Sums of squares for the gap of a qutrit chain with a matrix-product ground state

On an infinite chain with the states |0⟩, |1⟩, |2⟩, Ω has amplitudes ⋯A(s₁)A(s₂)⋯, where
A(0) = [[1,2], [−1,−1]]
A(1) = [[1,2], [1,−1]]
A(2) = [[1,2], [1,1]]
In H = Σhᵢ, each h projects 2 adjacent sites on the kernel of their density matrix in Ω. Bound the bulk gap Δ.

All bounds are rounded outwards (lower ones down, upper ones up). The percentage width comes from the printed bounds, as does the percentage after “at least”, which is rounded down.

The entries of A(s₁)A(s₂) give the 2-site states that occur in Ω:
(1,1): −|00⟩ + 3|01⟩ + 3|02⟩ − |10⟩ + 3|11⟩ + 3|12⟩ − |20⟩ + 3|21⟩ + 3|22⟩
(1,2): 4|02⟩ + 4|12⟩ + 4|22⟩
(2,1): −2|01⟩ − 2|02⟩ + 2|10⟩ + 2|21⟩ + 2|22⟩
(2,2): −|00⟩ − |01⟩ − 3|02⟩ + 3|10⟩ + 3|11⟩ + |12⟩ + |20⟩ + |21⟩ + 3|22⟩
They span 4 of 9 dimensions. Products of length 2 span all 2×2 matrices and 3 sites have exactly 4 zero-energy states. So on any longer stretch those differ only by their end indices, and Ω is the infinite chain's only one. The range of h is the orthogonal complement, spanned by these vectors:
|00⟩ − |01⟩ − |10⟩ + |11⟩
|00⟩ − |02⟩ − |10⟩ + |12⟩
|10⟩ + |12⟩ − |20⟩ − |22⟩
2|00⟩ + |01⟩ + |10⟩
|00⟩ + |12⟩ + 2|20⟩ + |21⟩ − |22⟩

The transfer map E(X) = ΣA(s)XA(s)ᵀ is [[3,6,6,12], [1,−1,2,−2], [1,2,−1,−2], [3,1,1,3]] on X₁₁,X₁₂,X₂₁,X₂₂. From (x + 3)(x − 9)(x² + 2x − 11) = 0 its top eigenvalue is λ = 9, with left eigenvector L = [[13,12], [12,18]] and right R = diag(2, 1). The next in modulus is −4.464, so the correlation length is 1.43.

One site has density matrix [[3,1,2], [1,11,12], [2,12,19]]/33. A single mode Σₓe^(ikx)(Oₓ − ⟨O⟩)Ω is orthogonal to Ω, so Δ is at most its energy f/S, where f and S are the Fourier sums over all x of ⟨O₀†HOₓ⟩ and of the connected Cₓ = ⟨O₀†Oₓ⟩. Cₓ and S come from unrounded values:
O | ⟨O⟩ | C₀, C₁, C₂ | f | k | S | Δ ≤
|0⟩⟨0| | 1/11 | 10/121, 40/9801, 40/9801 | 0.104 − (7/78606) cos k | 0 | 0.0993 | 1.05
|0⟩⟨1| | 1/33 | 362/1089, −80/3267, 0.0124 | 0.3924 + 0.1209 cos k | π | 62/143 | 0.627
|0⟩⟨2| | 2/33 | 623/1089, −5/363, 0.00568 | 0.605 + 0.260 cos k | π | 818/1287 | 0.543
|1⟩⟨0| | 1/33 | 98/1089, −80/3267, 0.0124 | 0.0932 − 0.00431 cos k | π | 82/429 | 0.511
|1⟩⟨1| | 1/3 | 2/9, 0, 0 | 17375/78606 + (4373/78606) cos k | π | 2/9 | 591/794
|1⟩⟨2| | 4/11 | 161/363, −25/3267, 0.0168 | 0.381 + 0.0914 cos k | π | 214/429 | 0.581
|2⟩⟨0| | 2/33 | 95/1089, −5/363, 0.00568 | 0.0844 + (74/13101) cos k | π | 194/1287 | 0.523
|2⟩⟨1| | 4/11 | 73/363, −25/3267, 0.0168 | 926/4367 − 0.00555 cos k | π | 10/39 | 0.849
|2⟩⟨2| | 19/33 | 266/1089, 392/9801, −0.00789 | 0.2114 + (530/4367) cos k | 2π/3 | 0.2262 | 0.667
Optimizing a plane wave of one tensor B that replaces the A's on 1, 2, 3, 4, 5 sites (8, 24, 72, 216, 648 parameters, 3 s) gives Δ ≤ 0.111, 0.0882, 0.0878, 0.0877, 0.0877 at k = π.

Lower bounds. Let εₘ be the least nonzero level of m consecutive terms with open ends. Terms more than 1 apart commute, so their products are ≥ 0, and ‖h‖ ≤ 1. Squaring the block and adding its translates, as Knabe did, then gives Δ ≥ (mεₘ − 1)/(m − 1), which no length below makes positive. More flexibly, a semidefinite program makes Σᵢⱼhᵢhⱼ/(m − |i − j|) − γΣhᵢ/m + Y⊗1 − 1⊗Y ≥ 0 on the block, where Y acts on the excited states of m − 1 terms, within each class of strings that they connect. Over all translates Y cancels and only distant products are missing, so H² ≥ γH and Δ ≥ γ.
m | largest matrix | εₘ ≥ | unknowns in Y | γ | seconds
2 | 27 | 0.2024 | 15 | fails (≈ −0.45) | 0.01
3 | 81 | 0.1595 | 276 | 0.0475 | 0.2
4 | 243 | 0.1379 | 3003 | 0.0864 | 11

What mattered at m = 3. Each version of that inequality is limited by a worst block state (uncertified), whose products at distance 0, 1, … add up to about the best γ, in units of its energy. With Y = 0 it has 47, 51, 2% of its energy on successive terms, whereas Y forces equal shares.
version | products by distance | γ
Y = 0 | 1.000, −1.198, 0.022 | none
no products beyond distance 1 | 1.000, −1.343 | none
full | 1.0000, −1.0630, 0.1105 | 0.0475

So 0.0864 ≤ Δ ≤ 0.0877, a width of 1.5% of the upper bound. The level ε₄ exceeds Δ by at least 57%. A ring of 9 sites has gap 0.109 (uncertified), but these bounds are for the infinite chain.